Raising a lower bound a few Pauli strings at a time: 6 electrons in 4 orbitals of CS at 1.34 Å

CS, with its nuclei 1.34 Å apart along z. We keep 6 electrons in 4 localized RHF/cc-pVDZ orbitals, and freeze the other 16. Filled in the mean field: 1 = sp(S), 2 = σ(C–S), 3 = π(C–S). Empty: 4 = σ*(C–S).

With 3 up and 3 down electrons there are 16 determinants, which fit in 4 qubits. Qubits 1 and 2 say which orbital has no up electron, as 00, 10, 01 or 11 for orbitals 1 to 4, and qubits 3 and 4 say which has no down electron. In Pauli strings, with rounded coefficients in millihartree and without its constant or any very small terms, H is defined as the average of this sum and its image under the exchange of qubits 1 ↔ 3 and 2 ↔ 4:
−179 X1 + 314 Z1 − 33 X2 + 852 Z2 − 14 X1X2 − 179 X1Z2 + 14 Y1Y2 + 33 Z1X2 − 538 Z1Z2 + 10 X1X3 − 12 X1Z3 + 53 Z1Z3 + 23 X1X4 − 43 Z1X4 + 12 Z1Z4 + 37 X2X4 − 10 X2Z4 + 11 Z2Z4 − 8 X1X2X3 − 32 X1X2Z3 − 10 X1Z2X3 − 12 X1Z2Z3 − 5 Y1Y2X3 + 32 Y1Y2Z3 − 3 Z1X2X3 + 43 Z1X2Z3 − 4 Z1Z2X3 + 63 Z1Z2Z3 − 4 X1X2X4 − 11 X1X2Z4 + 3 X1Z2X4 − 20 Y1Y2X4 + 11 Y1Y2Z4 − 30 Z1X2X4 + 10 Z1X2Z4 − 19 Z1Z2X4 + 17 Z1Z2Z4 + 29 X1X2X3X4 + 5 X1X2X3Z4 + 14 Y1Y2X3X4 − 20 X1X2Z3X4 − 29 X1X2Z3Z4 + 10 X1Z2X3Z4 + 8 Y1Y2X3Z4 − 23 X1Z2Z3X4 − 4 X1Z2Z3Z4 + 29 Y1Y2Y3Y4 − 4 Y1Y2Z3X4 + 29 Y1Y2Z3Z4 + 37 Z1X2Z3X4 + 19 Z1X2Z3Z4 + 32 Z1Z2Z3Z4

E₀ is the lowest eigenvalue of this H. Its energy is linear in the moments, the expectation values of Pauli strings. As H is real, we can take the state to be real, so that strings with an odd number of Y's have moment zero. We also average the state over the exchange, so that a string and its image have the same moment. Minimizing ⟨H⟩ over all values of the moments that meet a chosen set of necessary conditions is a semidefinite program, and gives a lower bound (the moment or sum-of-squares hierarchy, or bootstrap).

The conditions that we impose are:
- Box bounds: every moment is within ±1.
- The square O†O has ⟨O†O⟩ ≥ 0 for every real combination O of the operators in a chosen basis, so that their moment matrix ⟨A†B⟩ is positive semidefinite. The basis can hold 1 and any string, times i if it has an odd number of Y's. Products follow from X² = Y² = Z² = 1, XY = iZ, YZ = iX and ZX = iY. A moment enters the program when it first appears in H or in a condition, so a larger basis can bring new unknowns. So we test a candidate on the known part of its matrix, leaving out the operators whose products with it are new moments.

This H is small enough to diagonalize, so we do that first. To make a trial state, we take the main kets of the exact lowest state, and optimize and round their amplitudes. This trial state, which we don't normalize, gives an upper bound. Its kets give the qubits in order, with Z = 1 on 0 and Z = −1 on 1.
ψ = 1000|1111⟩ − 37|1010⟩ − 19|0000⟩ − 16|0101⟩ − 11|1000⟩ − 11|0010⟩
Its energy is U ≈ −1681.474, and its correlation energy, counted from its first ket, is 5.5. By the gap we mean U minus the lower bound, and by a gain or loss a rise or fall of the lower bound. We also use E₀ to judge our progress and decide when to stop.

We start with these operators in the basis:
Basis: 1, X1, Z1, X2, Z2, X3, Z3, X4, Z4
The bound is then −2367.

At each step we look for single operators or small groups that would rule out the current minimizer, and shortlist them, mainly by cheap estimates that use ψ. We try each candidate by solving again, and keep the one that raises the bound most per operator. Those that we show or work through are picked afterwards: the winner, and a sample that favours large gains and violations. Choices are made before rounding, and ties or very near ties are broken arbitrarily. Gains, losses and computed bounds follow from the rounded gaps, so a very small gain or loss shows as zero. Moments, matrix entries, weights and other diagnostics are each rounded from unrounded values, so they can disagree in the last digits, or show as zero when small. Numbers are computed in floating point unless they are called proved. Proved bounds are rounded outwards, and the windows between them come from the printed numbers, as do percentages. By the minimizer we mean the optimal moments, taken near their analytic centre if they aren't unique.

The dual solution is a certificate: it writes ⟨H⟩ as the bound plus nonnegative terms, such as weighted squares. A term's slack is its value in ψ, so the slacks add up to the gap and show where the bound, or ψ, falls short. In a tight certificate, an operator's square can therefore have a large weight only if the operator nearly annihilates ψ. A certificate's split into squares isn't unique, so squares that we quote in different places can come from different splits.

Step 1. The gap is 686. We try 53 candidates, and show 12.
Terms with most slack, taking at most one from each block: 32(1 + ⟨Z1Z2Z3Z4⟩) has 64; the square of X2 + X4 − 0.11 Z2 − 0.51 + … with weight 24 has 45.
(a) The minimizer has ⟨Z1X2Z3⟩ = −1 (0.00 in ψ; coefficient 43 in ⟨H⟩, counting every term with this moment), ⟨Z1Z2X4⟩ = 1 (0.00 in ψ; coefficient −19 in ⟨H⟩) and ⟨Z1Z4⟩ = 1.00. For O = Z1 − Z4 − Z1X2Z3Z4,
⟨O†O⟩ = 3 − 2⟨Z1Z4⟩ − 2⟨Z1Z2X4⟩ + 2⟨Z1X2Z3⟩ = 3.00 − 2.00 − 2.00 − 2.00 = −3.00, against 1.0 in ψ.
Adding Z1X2Z3Z4 would constrain ⟨Z1X2Z3⟩, ⟨Z1Z2X4⟩, ⟨Z1X2Z3Z4⟩ and ⟨Z1X2Z4⟩, whose box-bound terms have slack 43 + 19 + 19 + 10 = 91. It gains 128.
(b) The minimizer has ⟨X1X4⟩ = −1.00 (0.00 in ψ; coefficient 23 in ⟨H⟩) and ⟨X1X2X3X4⟩ = −1 (−0.04 in ψ; coefficient 29 in ⟨H⟩). For O = X2 + X3 + X1X2X4,
⟨O†O⟩ = 3 + 4⟨X1X4⟩ + 2⟨X1X2X3X4⟩ = 3.00 − 4.00 − 2.00 = −3.00, against 2.9 in ψ.
Adding X1X2X4 would constrain ⟨X1X2X3X4⟩, ⟨X1X2Z3X4⟩ and ⟨X1X2X4⟩, whose box-bound terms have slack 28 + 20 + 4 = 52. It gains 72.
Gains from other candidates: Z1Z2, Y3Y4 and Z1X2Z3X4 → 248; Z1X4 → 128; Z1X2X4 → 125; iZ1Y2X4 → 63; Z1Z2Z4 → 74; iZ1Y3Z4 → 77; iZ1Z3Y4 → 111; X2Z3X4 → 125; iY1X2X3X4 → 58; Z1Z2Z3X4 → 128.
We keep Z1X2Z3Z4. To see why Z1X2Z3Z4 and X2 go together, note that Z1X2Z3Z4|1111⟩ = −X2|1111⟩. So this ket of ψ is annihilated by Z1X2Z3Z4 + X2. Its square averages to 0.007 in ψ, against 1.0 for Z1X2Z3Z4 alone. The new certificate has Z1X2Z3Z4 in the square of X2 + 0.77 Z1X2Z3Z4 + 0.68 Z4 + 0.55 X4 + …, with weight 41, and its cross terms with Z1X2Z3Z4 supply all of the coefficient 43 of ⟨Z1X2Z3⟩ in ⟨H⟩.

In tables, O combines the new operators, and perhaps some already in the basis, so that its square has a negative average at the minimizer.

Step 2. The gap is 558. We try 51 candidates, and show 8.
The off-diagonal moments that lower the minimizer's energy most, relative to ψ, are ⟨Z1X2Z3X4⟩ = −1 (−0.07 in ψ; coefficient 37 in ⟨H⟩), ⟨X1X2Z3⟩ = 1 (0.00 in ψ; coefficient −32 in ⟨H⟩), ⟨Y1Y2Z3⟩ = −1 (0.00 in ψ; coefficient 32 in ⟨H⟩) and ⟨X1X2Z3Z4⟩ = 1 (0.00 in ψ; coefficient −29 in ⟨H⟩).
The minimizer has ⟨Y1Y2Z3⟩ = −1 (0.00 in ψ; coefficient 32 in ⟨H⟩) and ⟨Z2⟩ = −0.99. For O = Z2 − 0.7 iY1X2Z3 + 0.7,
⟨O†O⟩ = 1.98 + 1.4⟨Y1Y2Z3⟩ + 1.4⟨Z2⟩ = 1.98 − 1.40 − 1.39 = −0.81, against 0.59 in ψ.
Adding iY1X2Z3 would bring in the new moment ⟨Y1X2Y3⟩, and constrain ⟨X1X2Z3⟩ and ⟨Y1Y2Z3⟩, whose box-bound terms have slack 32 + 32 = 64. It gains 61.
Other candidates:
add | O | ⟨O†O⟩ | in ψ | gain
iY2 | iY2 − 0.9 X2 − 0.9 Z1X2Z3Z4 | −2.0 | 1.0 | 90
iY2, X2X3X4, Z1X2X3X4 | iY2 + X2X3X4 + Z1X2X3X4 − Z1X2Z3Z4 | −8.0 | 4.0 | 280
iY2, Z1X2X3X4, iZ1Y2Y3Y4 | iY2 + Z1X2X3X4 − Z1X2Z3Z4 + iZ1Y2Y3Y4 | −8.0 | 4.0 | 300
X2X3X4 | Z1 − X2X3X4 + 1 | −3.0 | 1.0 | 76
X2Z3X4 | X2Z3X4 − 0.7 X1 − 0.6 Z4 − 1 | −1.8 | 1.5 | 97
iX1X2Y3X4 | Z3 − Z4 + iX1X2Y3X4 | −3.0 | 1.0 | 53
Z1X2X3X4 | Z1 − Z1X2X3X4 + 1 | −3.0 | 1.0 | 92
We keep iY2, Z1X2X3X4 and iZ1Y2Y3Y4. Note that iY2|1111⟩ = X2|1111⟩. So this ket of ψ is annihilated by iY2 − X2. Its square averages to 0.008 in ψ, against 1.0 for iY2 alone. The new certificate has iY2 in the square of X2 − 0.93 iY2 + 0.36 Z1 − 0.3 + …, with weight 115.

Step 3. The gap is 257.6. We try 52 candidates, and show 13.
Terms with most slack: the square of Z4 − 0.55 Z3 + 0.42 Z1 + 0.73 + … with weight 236 has 37; 37(1 + ⟨Z1X2Z3X4⟩) has 34.
(a) The minimizer has ⟨Y1Y2X3X4⟩ = −1 (0.04 in ψ; coefficient 14 in ⟨H⟩), ⟨X1Z2X3⟩ = 1 (0.03 in ψ; coefficient −10 in ⟨H⟩) and ⟨Z1X2X4⟩ = 0.71 (0.07 in ψ; coefficient −30 in ⟨H⟩). For O = X1Z2 − 0.9 X3 + 0.9 Z1X2X3X4,
⟨O†O⟩ = 2.62 − 1.8⟨X1Z2X3⟩ + 1.8⟨Y1Y2X3X4⟩ − 1.62⟨Z1X2X4⟩ = 2.62 − 1.80 − 1.80 − 1.15 = −2.13, against 2.5 in ψ.
Adding X1Z2 would bring in the new moment ⟨X1Z2Z4⟩, and constrain ⟨Y1Y2X3X4⟩, ⟨X1Z2Z3⟩, ⟨X1Z2X3⟩ and ⟨X1Z2X4⟩, whose box-bound terms have slack 15 + 12 + 10 + 3 = 40. It gains 57.7.
(b) The minimizer has ⟨X1Z2Z3⟩ = 1 (0.00 in ψ; coefficient −12 in ⟨H⟩), ⟨X1Z2Z3Z4⟩ = 1 (0.00 in ψ; coefficient −4 in ⟨H⟩) and ⟨Z2⟩ = −0.98. For O = Z2 − Z1Z2X3Z4 + 1,
⟨O†O⟩ = 3 − 2⟨X1Z2Z3⟩ + 2⟨Z2⟩ − 2⟨X1Z2Z3Z4⟩ = 3.00 − 2.00 − 1.96 − 2.00 = −2.96, against 1.0 in ψ.
Adding Z1Z2X3Z4 would bring in the new moments ⟨Y1Y4⟩, ⟨Y2Y4⟩ and ⟨X1Z2Z4⟩, and constrain ⟨X1Z2Z3X4⟩, ⟨X1Z2Z3⟩, ⟨Z1Z2X3⟩ and ⟨X1Z2Z3Z4⟩, whose box-bound terms have slack 23 + 12 + 4 + 4 = 43. It gains 38.3.
Gains from other candidates: iY1 and Z1X2Y3Y4 → 113.9; iY4 and iX1Z2Z3Y4 → 89.6; Y1Y2 → 30.8; Z1Z2Z3 → 2.5; Z1X2X4 → 45.6; X2Y3Y4 → 55.2; iX1Y2X3X4 → 48.3; X1Z2Y3Y4 → 36.1; iY1X2X3X4 → 48.9; iY1X2X3Z4 → 31.3; iY1Y2Y3X4 → 26.5.
We keep X1Z2. Note that X1Z2|1111⟩ = −X1|1111⟩. So this ket of ψ is annihilated by X1Z2 + X1. Its square averages to 0.008 in ψ, against 1.0 for X1Z2 alone. The new certificate has X1Z2 in the square of X1Z2 + 0.99 X1 − 0.87 Z2 + 0.07 Z1X2X3X4 + …, with weight 104, and its cross terms with X1Z2 supply all of the coefficient 14 of ⟨Y1Y2X3X4⟩ in ⟨H⟩.

Step 4. The gap is 199.9. We try 50 candidates, and show 14.
(a) The minimizer has ⟨Z1X2Z3X4⟩ = −1 (−0.07 in ψ; coefficient 37 in ⟨H⟩), ⟨Y1Y2X4⟩ = 1 (0.02 in ψ; coefficient −20 in ⟨H⟩), ⟨Z1Z2⟩ = 1.00, ⟨X1Z2Z3⟩ = 0.00 and ⟨X1Z2Z4⟩ = −0.01. For O = Z3 + Z1X2X4 − 0.6 Z4 − 0.6 X1Z2,
⟨O†O⟩ = 2.72 + 2⟨Z1X2Z3X4⟩ − 1.2⟨Z1Z2⟩ − 1.2⟨X1Z2Z3⟩ − 1.2⟨Y1Y2X4⟩ + 0.72⟨X1Z2Z4⟩ = 2.72 − 2.00 − 1.20 + 0.00 − 1.20 − 0.01 = −1.69, against 1.4 in ψ.
Adding Z1X2X4 would constrain ⟨Z1X2Z3X4⟩ and ⟨Y1Y2X4⟩, whose box-bound terms have slack 34 + 20 = 54. It gains 65.6.
(b) The minimizer has ⟨Y1Y2X3⟩ = 1 (0.00 in ψ; coefficient −5 in ⟨H⟩), ⟨X1X2X3Z4⟩ = −1 (0.00 in ψ; coefficient 5 in ⟨H⟩) and ⟨Z1Z2Z4⟩ = −0.94. For O = Y1Y2 + Z1X2X3X4 + iZ1Y2Y3Y4,
⟨O†O⟩ = 3 + 2⟨X1X2X3Z4⟩ − 2⟨Y1Y2X3⟩ + 2⟨Z1Z2Z4⟩ = 3.00 − 2.00 − 2.00 − 1.88 = −2.88, against 1.0 in ψ.
Adding Y1Y2 would constrain ⟨Y1Y2X4⟩, ⟨Y1Y2Z4⟩, ⟨Y1Y2X3⟩, ⟨X1X2X3Z4⟩ and ⟨X1Z2Z3Z4⟩, whose box-bound terms have slack 20 + 11 + 5 + 5 + 4 = 45. It gains 28.5.
Gains from other candidates: iY3 → 30.4; iY4 and Y1Y2X4 → 99.7; Z3X4 → 35.5; X1Z2Z3 → 43.9; iX1Y3X4 and iX1Z2X3Y4 → 43.2; X1Z3Z4 → 15.7; Z1X3Z4 → 51.9; X1Z2X3X4 → 44.1; iX1Z2Z3Y4 → 47.1; iY1X2X3Z4 → 35.1; Y1Y2Z3X4 → 58.0; Z1Z2Z3X4 → 33.2.
We keep Z1X2X4.

Step 5. The gap is 134.3. We try 51 candidates, and show 6.
Off the diagonal, the energy is lowered most by ⟨X1X2X3X4⟩ = −1 (−0.04 in ψ; coefficient 29 in ⟨H⟩), ⟨X1Z2Z3X4⟩ = 1 (0.00 in ψ; coefficient −23 in ⟨H⟩), ⟨X1X2Z3Z4⟩ = 0.54 (0.00 in ψ; coefficient −29 in ⟨H⟩) and ⟨Y1Y2Z4⟩ = −1 (0.00 in ψ; coefficient 11 in ⟨H⟩).
add | O | ⟨O†O⟩ | in ψ | gain
Y1Y2 | Y1Y2 + 0.9 Z1X2X3X4 + 0.9 iZ1Y2Y3Y4 | −2.3 | 1.0 | 26.2
X1Z2Z3 | Z1X2Z3Z4 + 0.9 iY2 + 0.9 X1Z2Z3 | −1.8 | 0.82 | 57.3
X1X3X4 | X1X3X4 + 0.6 X2 + 0.6 X4 − 0.6 | −1.6 | 1.9 | 45.8
iX1Y3X4 | Z3 − Z4 − iX1Y3X4 | −3.0 | 1.0 | 20.7
X1Z2X3X4 | X1Z2X3X4 − 0.8 X4 + 0.8 Z1X2X3X4 + 0.7 iY2 | −2.5 | 2.7 | 53.5
X1Z2Y3Y4 | X1 + 0.8 X1Z2 + 0.8 X1Z2Y3Y4 | −1.5 | 0.69 | 26.0
We keep X1Z2Z3. Note that X1Z2Z3|1111⟩ = −X1Z2|1111⟩. So this ket of ψ is annihilated by X1Z2Z3 + X1Z2. Its square averages to 0.003 in ψ, against 1.0 for X1Z2Z3 alone. The new certificate has X1Z2Z3 in the square of X1Z2Z3 + 0.98 X1Z2 + 0.23 Z2 − 0.15 X4 + …, with weight 79, and its cross terms with X1Z2Z3 supply all of the coefficient −23 of ⟨X1Z2Z3X4⟩ in ⟨H⟩.

Step 6. The gap is 77.0. We try 50 candidates, and show 7.
Terms with most slack: 29(1 + ⟨X1X2X3X4⟩) has 28; 10(1 + ⟨X1Z2X3Z4⟩) has 10; 8.0(1 − ⟨X1X2X3⟩) has 8.
(a) The minimizer has ⟨Y1Y2X3⟩ = 1 (0.00 in ψ; coefficient −5 in ⟨H⟩), ⟨X1X2X3Z4⟩ = −1 (0.00 in ψ; coefficient 5 in ⟨H⟩), ⟨X1X2X3X4⟩ = −1 (−0.04 in ψ; coefficient 29 in ⟨H⟩), ⟨Z1X2X4⟩ = 0.11 and ⟨Z1Z2X4⟩ = 0.05. For O = X1Z2X3X4 + 0.6 iY2 − 0.6 Z1X2X4 + 0.6,
⟨O†O⟩ = 2.08 + 1.2⟨X1X2X3X4⟩ − 1.2⟨Y1Y2X3⟩ + 1.2⟨X1X2X3Z4⟩ + 0.72⟨Z1Z2X4⟩ − 0.72⟨Z1X2X4⟩ = 2.08 − 1.20 − 1.20 − 1.20 + 0.04 − 0.08 = −1.56, against 2.0 in ψ.
Adding X1Z2X3X4 would constrain ⟨X1X2X3X4⟩, ⟨X1X2X3⟩, ⟨Y1Y2X3⟩ and ⟨X1X2X3Z4⟩, whose box-bound terms have slack 28 + 8 + 5 + 5 = 46. It gains 42.0.
(b) The minimizer has ⟨Z1Z2Z4⟩ = −0.95. For O = Y1Y2 + Z1X2X3X4 + iZ1Y2Y3Y4,
⟨O†O⟩ = 3 + 2⟨X1X2X3Z4⟩ − 2⟨Y1Y2X3⟩ + 2⟨Z1Z2Z4⟩ = 3.00 − 2.00 − 2.00 − 1.90 = −2.90, against 1.0 in ψ.
Adding Y1Y2 would constrain ⟨Y1Y2X3⟩ and ⟨X1X2X3Z4⟩, whose box-bound terms have slack 5 + 5 = 10. It gains 10.7.
Gains from other candidates: Z3Z4 → 7.5; Y1Y2X3 → 16.2; Z2X3Z4 → 8.7; iX1Z2X3Y4 → 15.7; iX1Z2Y3X4 → 13.1.
We keep X1Z2X3X4. The new certificate has X1Z2X3X4 in the square of X2 − 0.93 Z4 − 0.86 iY2 − 0.25 X1Z2X3X4 + …, with weight 68, and its cross terms with X1Z2X3X4 supply all of the coefficient 29 of ⟨X1X2X3X4⟩ in ⟨H⟩.

Step 7. The gap is 35.0. We try 50 candidates, and show 11.
(a) The minimizer has ⟨Y1Y2X3Z4⟩ = −1 (0.00 in ψ; coefficient 8 in ⟨H⟩), ⟨X1X2X3⟩ = 0.10 and ⟨Z1Z2Z4⟩ = −0.97. For O = Z1Z2 + 0.7 Z4 − 0.7 X1X2X3Z4,
⟨O†O⟩ = 1.98 + 1.4⟨Z1Z2Z4⟩ + 1.4⟨Y1Y2X3Z4⟩ − 0.98⟨X1X2X3⟩ = 1.98 − 1.36 − 1.40 − 0.10 = −0.88, against 0.58 in ψ.
Adding Z1Z2 and X1X2X3Z4 would bring in 5 new moments, and constrain ⟨X1Z2X3Z4⟩, ⟨Y1Y2X3Z4⟩ and ⟨Z1Z2X3⟩, whose box-bound terms have slack 9.7 + 8.0 + 4.0 = 21.7. They gain 24.4, and separately they gain 7.8 and 9.1.
(b) The minimizer has ⟨X1Z2X3Z4⟩ = −1 (−0.03 in ψ; coefficient 10 in ⟨H⟩), ⟨Z1X2⟩ = −0.01 and ⟨Z1X2Z3X4⟩ = −0.09. For O = iX1Z2X3Y4 − 0.6 Z3 − 0.6 X4 − 0.6 Z1X2X4,
⟨O†O⟩ = 2.08 + 2.4⟨Y1Y2X3Z4⟩ + 1.2⟨X1Z2X3Z4⟩ + 1.44⟨Z1X2⟩ + 0.72⟨Z1X2Z3X4⟩ = 2.08 − 2.40 − 1.20 − 0.01 − 0.06 = −1.59, against 2.0 in ψ.
Adding iX1Z2X3Y4 would bring in the new moments ⟨X1Y2X3Y4⟩ and ⟨X1Y2Y3Z4⟩, and constrain ⟨X1Z2X3Z4⟩ and ⟨Y1Y2X3Z4⟩, whose box-bound terms have slack 9.7 + 8.0 = 17.7. It gains 19.4.
Gains from other candidates: X1Z4 → 5.4; Z3Z4 → 16.7; X1X3X4 → 4.6; iX1Y2X3Z4 → 15.6; X1Z2Y3Y4 → 12.8; iX1Z2Y3Z4 → 16.1; Y1Y2X3Z4 → 13.7; Y1Y2Z3Z4 → 8.4; iY1Z2X3Z4 → 17.4.
We keep iX1Z2X3Y4. Note that iX1Z2X3Y4|1111⟩ = X1Z2X3X4|1111⟩. So this ket of ψ is annihilated by iX1Z2X3Y4 − X1Z2X3X4. Its square averages to 0.008 in ψ, against 1.0 for iX1Z2X3Y4 alone. The new certificate has iX1Z2X3Y4 in the square of iX1Z2X3Y4 − 0.99 X1Z2X3X4 + 0.33 Z2 + 0.24 X1Z2Z3 + …, with weight 41.

Step 8. The gap is 15.58. We try 50 candidates, and show 10.
Off the diagonal, the energy is lowered most by ⟨Z1X2Z3⟩ = −0.16 (0.00 in ψ; coefficient 43 in ⟨H⟩), ⟨X1Z2Z3X4⟩ = 0.24 (0.00 in ψ; coefficient −23 in ⟨H⟩) and ⟨Z1Z2X3⟩ = 1 (0.00 in ψ; coefficient −4 in ⟨H⟩).
add | O | ⟨O†O⟩ | in ψ | gain
X1Z3 | Z4 − X1Z3 − 0.6 Z3 − 0.6 X1Z2Z3 | −1.6 | 0.33 | 8.71
iY1Z3, Z1Z4 | iY1Z3 − Z1Z4 − 0.6 Z1 + 0.6 X1Z2Z3 | −1.7 | 0.33 | 9.66
Y1Y4 | iX1Z2X3Y4 − 0.7 Y1Y4 − 0.7 X1Z2X3X4 | −0.79 | 0.59 | 3.90
Z2X3 | Z1 − Z2X3 − 0.6 Z2 − 0.6 X3 | −1.7 | 0.33 | 7.72
iX2Y4 | Z3 + iX2Y4 + Z1X2X4 + Z1X2Z3Z4 − 0.8 Z1 + 0.8 iY2 | −0.27 | 0.059 | 2.30
Z2X4 | Z2X4 − X1Z2Z3 + 0.9 X4 + 0.7 X1 | −1.2 | 0.11 | 8.25
Z1X2X3 | iY2 − 0.7 X2 + 0.7 Z1X2X3 | −0.79 | 0.59 | 7.93
Z1Z2X3 | Z1Z2X3 − 0.6 Z2 − 0.6 X3 − 1 | −1.7 | 0.33 | 8.59
X1Z3Z4 | X1Z3Z4 − 0.6 X1 − 0.6 Z4 − 1 | −1.7 | 0.33 | 8.09
Z2Z3Z4 | X1Z2 − Z2Z3Z4 + 0.6 X1 + 0.6 Z2 | −1.6 | 0.33 | 9.25
We keep Z2Z3Z4. The new certificate has Z2Z3Z4 in the square of Z3 + 0.8 Z2 − 0.57 Z2Z3Z4 − 0.52 Z4 + …, with weight 98.

If a square averages to −v at the minimizer, forcing it up to zero should raise the bound by about kv²/2, where k is its stiffness. A new operator often gains more than that, since it allows other squares too. One extra solve gives the stiffness of every square: 1/k = gᵀ(∇²Φ)⁻¹g, where g is the gradient of that average with respect to the independent moments, and Φ = −μ Σ log det is the interior-point solver's barrier, summed over the blocks and scalar inequalities, at the central path's point with μ = gap/200. These estimates can be a poor guide, so we leave them out at steps where box bounds account for much of the gap, and out of a step's table, or its set of worked examples, if that has an estimate far above the gap.

Step 9. The gap is 6.33. We try 51 candidates, and show 13.
(a) The minimizer has ⟨Z1X2X3⟩ = 0.59 (0.00 in ψ; coefficient −3 in ⟨H⟩), ⟨Z2⟩ = −0.99 and ⟨X1Z2Z3X4⟩ = 0.12. For O = X1Z2 + 0.9 X1 − 0.6 Z2Z3X4,
⟨O†O⟩ = 2.17 + 1.8⟨Z2⟩ − 1.2⟨Z1X2X3⟩ − 1.08⟨X1Z2Z3X4⟩ = 2.17 − 1.78 − 0.71 − 0.13 = −0.45, against 0.38 in ψ.
Adding Z2Z3X4 would bring in the new moments ⟨Z1Y2Y3⟩ and ⟨Z1Y2Y4⟩, and give the enlarged matrix the lowest eigenvalue −0.49, whose eigenvector's square has stiffness 21, which suggests a gain of 2.5. It gains 3.71.
(b) The minimizer has ⟨X1X4⟩ = 0.04, ⟨Z1Z4⟩ = 0.98 and ⟨X1Z2X4⟩ = −0.06. For O = Z2X4 − X1Z2Z3 + 0.8 X4 + 0.7 X1,
⟨O†O⟩ = 3.13 − 2⟨Z1X2X3⟩ + 1.6⟨Z2⟩ + 1.4⟨X1Z2X4⟩ − 1.6⟨X1Z2Z3X4⟩ − 1.4⟨Z1Z4⟩ + 1.12⟨X1X4⟩ = 3.13 (diagonal) − 4.37 (cross terms) = −1.24, against 0.14 in ψ.
Adding Z2X4 would give eigenvalue −0.49 and stiffness 20, so we expect 2.4. It gains 3.85.
Gains from other candidates: iY4 → 3.60; X1Z3 → 2.54; iZ1Y3 → 1.69; Z1X4 → 3.65; iZ2Y3 → 2.32; iY3Z4 → 3.52; iX1X2Y4 and iY1Y2Y4 → 3.21; Z1Z2X4 → 3.70; X1Z3Z4 → 0.55; iZ1Y3Z4 → 2.00; iZ2Y3Z4 → 2.36.
We keep Z2X4.

Step 10. The gap is 2.481. We try 50 candidates, and show 7.
Terms with most slack: the square of X1Z2 + 0.65 Z4 + 0.62 X1Z2Z3 − 0.43 Z1 + … with weight 191 has 1.3.
The minimizer has ⟨Y1Y2X4⟩ = 0.071 (0.02 in ψ; coefficient −20 in ⟨H⟩), ⟨Z1X2Z3X4⟩ = −0.098 (−0.073 in ψ; coefficient 37 in ⟨H⟩), ⟨Z1Z2⟩ = 0.9945 and ⟨X1Z2Z3⟩ = −0.02. For O = Z3 − Z4 + 0.1 Z1X2X4 − 0.07 Y1Y2Z3X4,
⟨O†O⟩ = 2.0149 − 2⟨Z1Z2⟩ + 0.2⟨Z1X2Z3X4⟩ − 0.14⟨Y1Y2X4⟩ − 0.014⟨X1Z2Z3⟩ = 2.0149 − 1.9890 − 0.0196 − 0.0099 + 0.0003 = −0.0033, against 0.0041 in ψ.
Adding Y1Y2Z3X4 would bring in the new moment ⟨Y1X2Y4⟩, and give eigenvalue −0.010 and stiffness 15000, so we expect 0.75. It gains 1.235.
Gains from other candidates: Z1X4 → 0.458; Z3X4 → 0.408; X2Y3Y4 → 0.551; iX2Z3Y4 → 0.503; Z2Z3X4 → 0.362; iY1X2Z3X4 → 1.014.
We keep Y1Y2Z3X4.

Step 11. The gap is 1.246. We try 51 candidates, and show 7.
Terms with most slack: the square of X1Z2 + 0.87 X1Z2Z3 + 0.46 Z2 + 0.36 Z4 + … with weight 203 has 0.68.
The minimizer has ⟨X1X4⟩ = −0.018 (0.000 in ψ; coefficient 23 in ⟨H⟩), ⟨Z1X2X3⟩ = −0.018 (0.000 in ψ; coefficient −3 in ⟨H⟩), ⟨Z2⟩ = −0.995 and ⟨Z1Z2⟩ = 0.996. For O = X4 + Z2X4 + iY2X3X4 + Z1X2X3X4,
⟨O†O⟩ = 4 + 2⟨Z2⟩ + 2⟨Z1X2X3⟩ + 2⟨X1X4⟩ − 2⟨Z1Z2⟩ = 4.000 − 1.990 − 0.036 − 0.036 − 1.992 = −0.054, against 0.015 in ψ.
Adding iY2X3X4 would bring in the new moments ⟨Y1Y3⟩ and ⟨X1Y2Y4⟩, and give eigenvalue −0.022 and stiffness 1100, so we expect 0.27. It gains 0.601.
Gains from other candidates: Z1X4 → 0.449; iY3Z4 → 0.543; Z3X4 → 0.391; Z1Z3X4 → 0.361; Z2Z3X4 → 0.367; Z1Z2X3Z4 → 0.396.
We keep iY2X3X4.

Step 12. The gap is 0.645. We try 50 candidates, and show 7.
add | lowest eigenvector of the enlarged matrix | eigenvalue −v | eigenvector's square in ψ | k | kv²/2 | gain
Z1Z2 | 0.5 Z1Z2 + 0.5 Z1 − 0.3 iY2X3X4 − 0.3 + … | −0.0014 | 0.00029 | 130000 | 0.13 | 0.381
X1Z2X3 | 0.6 Z4 − 0.4 Z3 − 0.4 Z1 + 0.06 X1Z2X3 + … | −0.0035 | 0.00090 | 29000 | 0.18 | 0.339
X1Y2Y4 | 0.5 iY2X3X4 − 0.5 X1Y2Y4 − 0.5 Y1Y2Z3X4 − 0.5 iZ1Y2Y3Y4 + … | −0.018 | 0.0001 | 470 | 0.076 | 0.137
iY1Y2Y4 | 0.5 iY2X3X4 − 0.5 iY1Y2Y4 − 0.5 Y1Y2Z3X4 + 0.4 Z1X2X3X4 + … | −0.015 | 0.0003 | 770 | 0.087 | 0.148
iY1Z3X4, Z1Y3Y4 | 0.7 X2 − 0.6 iY2 − 0.1 Z3 − 0.1 iZ1Y2Y3Y4 + … | −0.00072 | 0.00019 | 430000 | 0.11 | 0.163
X1X2X3X4 | 0.6 X1Z2 + 0.4 X1Z2Z3 + 0.04 X1X2X3X4 + 0.6 + … | −0.0014 | 0.00033 | 170000 | 0.17 | 0.312
iX1X2Y3X4 | 0.6 X1Z2 + 0.4 X1Z2Z3 + 0.04 iX1X2Y3X4 + 0.6 + … | −0.0014 | 0.00034 | 190000 | 0.19 | 0.312
We keep Z1Z2. The new certificate has Z1Z2 in the square of X1Z2 − 0.79 Z1Z2 + 0.68 X1Z2Z3 − 0.64 Z1 + …, with weight 209.

Step 13. The gap is 0.264. We try 50 candidates, and show 7.
Off the diagonal, the energy is lowered most by ⟨X1Z2X3Z4⟩ = −0.047 (−0.030 in ψ; coefficient 10 in ⟨H⟩), ⟨X1X2Z3X4⟩ = 0.028 (0.022 in ψ; coefficient −20 in ⟨H⟩), ⟨Y1Y2Z3⟩ = −0.0034 (0.0000 in ψ; coefficient 32 in ⟨H⟩) and ⟨Y1Y2X4⟩ = 0.028 (0.022 in ψ; coefficient −20 in ⟨H⟩).
add | eigenvector | −v | in ψ | k | kv²/2 | gain
X1X3 | 0.5 Z2 + 0.4 Z4 − 0.4 Z3 − 0.05 X1X3 + … | −0.0023 | 0.00037 | 36000 | 0.10 | 0.154
X1X3, iY1X3 | 0.6 Z3 + 0.5 X1X3 − 0.5 iY1X3 − 0.2 Z4 + … | −0.0078 | 0.00017 | 1100 | 0.033 | 0.167
X1Z2X3 | 0.5 Z4 + 0.4 Z2 − 0.4 Z3 + 0.06 X1Z2X3 + … | −0.0027 | 0.00040 | 33000 | 0.12 | 0.173
X1Y2Y4 | 0.5 X1Y2Y4 + 0.5 Y1Y2Z3X4 − 0.5 iY2X3X4 + 0.5 iZ1Y2Y3Y4 + … | −0.011 | <0.0001 | 400 | 0.024 | 0.061
iY1Y2Y4 | 0.5 iY1Y2Y4 + 0.5 Y1Y2Z3X4 − 0.5 iY2X3X4 − 0.5 Z1X2X3X4 + … | −0.010 | 0.0001 | 610 | 0.031 | 0.072
iX1X2X3Y4 | 0.4 X1Z2 + 0.4 Z1 + 0.04 iX1X2X3Y4 + 0.4 + … | −0.0010 | 0.00041 | 75000 | 0.038 | 0.104
iX1X2Y3X4 | 0.5 X1Z2 + 0.4 X1Z2Z3 + 0.04 iX1X2Y3X4 + 0.4 + … | −0.00080 | 0.00028 | 84000 | 0.027 | 0.085
We keep X1Z2X3.

With 15 operators added, the bound is −1681.565 and the gap is 0.091. We stop here to keep the program small.

Putting every allowed operator into the basis would leave a gap of 0.005.

To see which of the first 12 choices still matter, we take each out of the final basis in turn:
operators | gain when added | loss if removed now
Z1X2Z3Z4 | 128 | 62.2
iY2, Z1X2X3X4, iZ1Y2Y3Y4 | 300 | 76.3
X1Z2 | 57.7 | 26.88
Z1X2X4 | 65.6 | 0.947
X1Z2Z3 | 57.3 | 23.73
X1Z2X3X4 | 42.0 | 5.35
iX1Z2X3Y4 | 19.4 | 8.13
Z2Z3Z4 | 9.25 | 0.223
Z2X4 | 3.85 | 1.416
Y1Y2Z3X4 | 1.235 | 0.269
iY2X3X4 | 0.601 | 0.492
Z1Z2 | 0.381 | 0.215

The sum-of-squares certificate for the conditions that we chose, rounded to rational numbers and verified in exact arithmetic, proves E₀ ≥ −1681.566. These are some of its main squares:
weight | operator | slack
411 | X1Z2 + 0.54 X1Z2Z3 − 0.54 Z1Z2 + 0.45 X1 + … | 0.006
128 | Z1X2X3X4 + 0.57 iY2X3X4 + 0.42 iZ1Y2Y3Y4 + 0.31 Z1Z2 + … | 0.011
103 | Z3 − 0.83 Z4 + 0.33 X1 − 0.33 X1Z2Z3 + … | 0.023
86 | Z2 − 0.5 Z2Z3Z4 − 0.39 Z1 + 0.38 + … | 0.015
33 | Z1Z2 + 0.86 Z1 − 0.77 Z4 − 1 + … | 0.024
20 | X1 − 0.97 X1Z2Z3 + 0.8 iZ1Y2Y3Y4 − 0.79 iY2X3X4 + … | 0.008

With the trial state, we have proved −1681.566 ≤ E₀ ≤ −1681.474, a window of 0.092, or 1.7% of ψ's correlation energy. Our earlier diagonalization gave E₀ ≈ −1681.479, so the lower bound is off by 0.087 and the upper by 0.005.